Temple's bound for an excited level of LiHeH₄⁸⁺ as a piece of the triangular lattice

Nuclei 1–6, of charges 1, 1, 3, 2, 1, 1, are fixed in the xy plane at (0,0), (1,1), (3,1), (5,1), (6,2) and (7,1), with x in units of 0.4 and y in units of 0.4√3. An electron in ℝ³, at distances r₁, …, r₆ from them, has H = −½Δ − 1/r₁ − 1/r₂ − 3/r₃ − 2/r₄ − 1/r₅ − 1/r₆ in atomic units. We enclose the lowest level E that transforms like z under Cs, about the centroid, from a trial function's mean ⟨H⟩ and variance σ².

Bounds are rounded outwards (lower ones down, upper ones up), and gaps come from the printed numbers. Each basis's ⟨H⟩ and Eckart's numerator are rounded up, and ρ and Eckart's denominator down.

The point group is Cs, and no two sites are equivalent. The distances, which the sums use unrounded, are
site | to 1 | to 2 | to 3 | to 4 | to 5 | to 6 | others' charge/distance, summed
1 | 0 | 0.8 | 1.39 | 2.12 | 2.77 | 2.88 | 5.07
2 | 0.8 | 0 | 0.8 | 1.6 | 2.12 | 2.4 | 7.14
3 | 1.39 | 0.8 | 0 | 0.8 | 1.39 | 1.6 | 5.82
4 | 2.12 | 1.6 | 0.8 | 0 | 0.8 | 0.8 | 7.35
5 | 2.77 | 2.12 | 1.39 | 0.8 | 0 | 0.8 | 6.75
6 | 2.88 | 2.4 | 1.6 | 0.8 | 0.8 | 0 | 6.39

All trial functions below have E's symmetry. If ρ is at most the next level of that symmetry, then ⟨(H−E)(H−ρ)⟩ ≥ 0, so E ≥ ⟨H⟩ − σ²/(ρ − ⟨H⟩) once ⟨H⟩ < ρ. Birman–Schwinger with N Sturmian shells on each of the 6 sites and a bounded tail certifies these floors under the first three such levels:
N | lowest | second | third | time
2 | −6.60 | −5.57 | −5.11 | 30 ms
4 | −5.48 | −4.08 | −3.42 | 30 ms
6 | −5.40 | −3.93 | −3.35 | 70 ms
8 | −5.39 | −3.91 | −3.34 | 0.2 s
11 | −5.381 | −3.897 | −3.337 | 2.6 s
So take ρ = −3.9.

Now give each site Gaussians with exponents 0.06×2.5ʲ, j = 0–16 for p, 0–7 for d and 2–5 for f, and keep their combinations of that symmetry; the interval integrals take 15 s. Temple uses the Ritz vector, and Lehmann's bound is Temple's maximized over the basis, which grows in j or in angular momentum, whichever gives the smaller σ². The split is the percentage of σ² within 0.05 of a site, from 0.05 to 0.5, and beyond 0.5 (uncertified).
basis | size | ⟨H⟩ | σ² ≤ | split | Temple | Lehmann | its gap/(−E)
p, j≤4 | 30 | −5.358 | 0.495 | 1/76/23 | −5.70 | −5.65 | 5.4%
p, j≤6 | 42 | −5.3735 | 0.108 | 7/58/35 | −5.447 | −5.440 | 1.2%
pd, j≤6 | 126 | −5.3789 | 0.0503 | 14/78/8 | −5.413 | −5.409 | 0.56%
pd, j≤8 | 150 | −5.37911 | 0.00952 | 25/38/37 | −5.3856 | −5.3853 | 0.12%
pdf, j≤8 | 222 | −5.37939 | 0.00365 | 69/25/6 | −5.3819 | −5.3817 | 0.043%
pdf, j≤11 | 240 | −5.379393 | 0.000376 | 14/26/60 | −5.37965 | −5.37961 | 0.0040%
pdf, j≤16 | 270 | −5.379393 | 0.000335 | 4/29/67 | −5.37962 | −5.37957 | 0.0033%
In the last row Temple's bound is 0.000335/1.48 ≈ 0.00023 under ⟨H⟩, and beats the Sturmian floor −5.381.

Raising the top exponent from 92 to 1431 divides σ² by 9.7 and lifts Temple's bound by 0.0023, while the unrounded ⟨H⟩ moves by 2×10⁻⁶.

Leaving out some of the 270 functions moves the two unrounded bounds as follows:
left out | ⟨H⟩ rises by | Lehmann falls by
j>8 | 2.4×10⁻⁶ | 0.0021
exponents up to 0.15 | 8.5×10⁻⁶ | 4.8×10⁻⁵
d | 0.0014 | 0.0083
f | 0.00027 | 0.0036
those on {1} | 2.8×10⁻⁵ | 0.00023
those on {2} | 0.00013 | 0.0011
those on {3} | 0.014 | 0.050
those on {4} | 0.0040 | 0.013
those on {5} | 0.00024 | 0.0011
those on {6} | 6.1×10⁻⁵ | 0.00057

The second level's floor from N = 2, −5.57, is under E itself and can't serve as ρ. With ρ = −4.08 from N = 4, Temple's last gap would be 0.00026 in place of 0.00023. Lehmann's method with two levels under ρ = −3.34 gives E ≥ −5.37953. Its floor for the second level of this symmetry, with the second Ritz value, puts that level in [−3.89588, −3.89546], which is [1.48351, 1.48407] above E. By Eckart's inequality, at most (⟨H⟩ − E)/(ρ − E) ≤ 0.00014/1.47 ≤ 9.6×10⁻⁵ of the last Ritz vector's squared norm lies outside the true state. Altogether −5.37953 ≤ E ≤ −5.379393.